Exactly solvable pieces for the mixed-spin (1, 1/2) Heisenberg model on a partly bond-decorated triakis triangular lattice, J = (1, 1/4)

Spins 1 (A and C sites) and 1/2 (B sites) sit on the infinite triakis triangular lattice with an extra site on each bond of one kind. Its 2D cell has six sites (A, B1, B2, C1 to C3), and C1(0,1) is C1 shifted by (0,1) cells. Each cell's twelve bonds form two symmetry classes:
class 1, J₁ = 1: A–C1, A–C1(0,1), A–C2, A–C2(−1,1), A–C3, A–C3(−1,0) (making a connected net)
class 2, J₂ = 1/4: A–B1, A–B1(−1,0), A–B1(0,−1), A–B2, A–B2(1,0), A–B2(0,1) (original bonds, making a connected net)
H = Σ J Sᵢ·Sⱼ counts each bond once, with ħ = 1. Bound the ground-state energy per site, e.

Decimal bounds are rounded outwards (lower ones down, upper ones up). Gaps and percentages come from the printed numbers.

Let cₖ be the mean of ⟨S·S⟩ over class k. The classes have 1 and 1 bonds per site, so e = c₁ + (1/4)c₂. An operator inequality on a small piece, averaged over its symmetry copies, constrains c₁ and c₂ in any state. Minimizing e under such constraints gives a lower bound. A piece's sites are numbered as listed, and a sum of spins shares its letter with its quantum number.

Single bonds allow −2 ≤ c₁ ≤ 1 for spins 1 and 1 and −1 ≤ c₂ ≤ 1/2 for spins 1/2 and 1, so e ≥ −9/4, with the optimum c = (−2, −1).

Stars.
(a) On the six-arm star {A, C1, C2, C3, C1(0,1), C3(−1,0), C2(−1,1)}, K = S₂+…+S₇ and T = S₁+K give S₁·K = (1/2)T(T+1) − (1/2)K(K+1) − 1, with minimum −7 at (K, T) = (6, 5) (next −6 at (5, 4), then −5 at (4, 3)). Its six bonds of class 1 give 6c₁ ≥ −7, which the last optimum's −12 violates.
(b) On the twelve-arm star {A, B1, B2, B1(−1,0), B1(0,−1), B2(1,0), B2(0,1), C1, C2, C3, C1(0,1), C3(−1,0), C2(−1,1)}, K = S₂+…+S₁₃ and T = S₁+K give S₁·K = (1/2)T(T+1) − (1/2)K(K+1) − 1, with minimum −10 at (K, T) = (9, 8) (next −9 at (8, 7), then −8 at (7, 6)). Its six class-1 and six class-2 bonds give 6c₁ + 6c₂ ≥ −10, which the last optimum's −18 violates.
By (a) and (b), e = (1/8)(6c₁) + (1/24)(6c₁ + 6c₂) ≥ −7/8 − 5/12 = −31/24, now at c = (−7/6, −1/2).

Complete multipartite pieces.
(c) On the square {B1, C3, A, A(1,0)} (opposite corners first), K = S₁+S₂, L = S₃+S₄ and T = K+L give K·L = (1/2)T(T+1) − (1/2)L(L+1) − (1/2)K(K+1), with minimum −9/2 at (K, L, T) = (3/2, 2, 1/2) (next −3 at (3/2, 2, 3/2)). Its bonds 2–3, 2–4 (class 1) and 1–3, 1–4 (class 2) give 2c₁ + 2c₂ ≥ −9/2, which the last optimum's −10/3 satisfies.
They gain nothing, as c = (−7/6, −1/2) still satisfies all 3 inequalities kept for these pieces. The others are 4c₂ ≥ −3, from equal weights on the square {B1, B2(1,0), A, A(1,0)} (opposite corners first); and 2c₁ + 4c₂ ≥ −6, from equal weights on the complete bipartite graph of 2 + 3 sites {A, A(1,0), B1, B2(1,0), C3}.

Trial states give upper bounds.
Put B1, B2, C1, C2 and C3 down and A up in every cell. Then 6 of 6 and 6 of 6 bonds are antiparallel, so c = (−1, −1/2) and e ≤ −9/8 = −1.125.
On each antiparallel bond of class 1, with i up and j down, now apply exp(−2iθ SˣᵢSʸⱼ), and write s = sin θ, u = cos θ. These gates commute, and a partner of spin S shortens a site's mean spin by u^(2S). Summing 2S over a site's partners gives m = 12 (A), 0 (B1, B2) and 4 (C1, C2, C3). With g = uᵐ⁻¹, a gated bond's ⟨S·S⟩ is multiplied by gᵢgⱼ + s(gᵢ + gⱼ), and any other's by u^(2S) for each partner that its ends don't share:
  c₁ = −u¹⁴ − su³ − su¹¹
  c₂ = −(1/2)u¹²
At s = 0.12, c ≈ (−1.1317, −0.4583) and e ≤ −1.2462.

Each row keeps the pieces above it, except in the last column. Gaps run from the exact fractions above to the −1.2462 of the gated state, relative to its magnitude.
pieces added | inequalities kept for these pieces (the strongest for each left side) | e ≥ | gap | e ≥ from these and single bonds
single bonds | 4 | −2.2500 | 81% | −2.2500
stars | 7 | −1.2917 | 3.6% | −1.2917
complete multipartite pieces | 3 | −1.2917 | 3.6% | −2.0625
The last column also rests on:
  for complete multipartite pieces, e = (3/4)c₁ + (1/8)(2c₁ + 2c₂) ≥ −3/2 − 9/16 = −33/16
Of the inequalities kept in all rows together, five aren't printed above, as no bound in the table needs them.

So −1.2917 ≤ e ≤ −1.2462. The gated state leaves slack 0.2098 in (a) and 0.4600 in (b). Multiplied by 1/8 and 1/24, that is 58% and 42% of the gap of 0.0455. With e ≤ −1.2462, single bonds and the lettered inequalities force −1.167 ≤ c₁ ≤ −1.106; −0.561 ≤ c₂ ≤ −0.318. Separable pairs have c₁ ≥ −1, so there are entangled bonds in class 1.

Varying J₂ alone also uses:
  3c₂ ≥ −2, from equal weights on the three-arm star {B1, A, A(1,0), A(0,1)}
The bound is then a broken line:
J₂ | optimal c | e ≥
0 to 1 | (−7/6, −1/2) | −7/6 − (1/2)J₂
1 to 2 | (−1, −2/3) | −1 − (2/3)J₂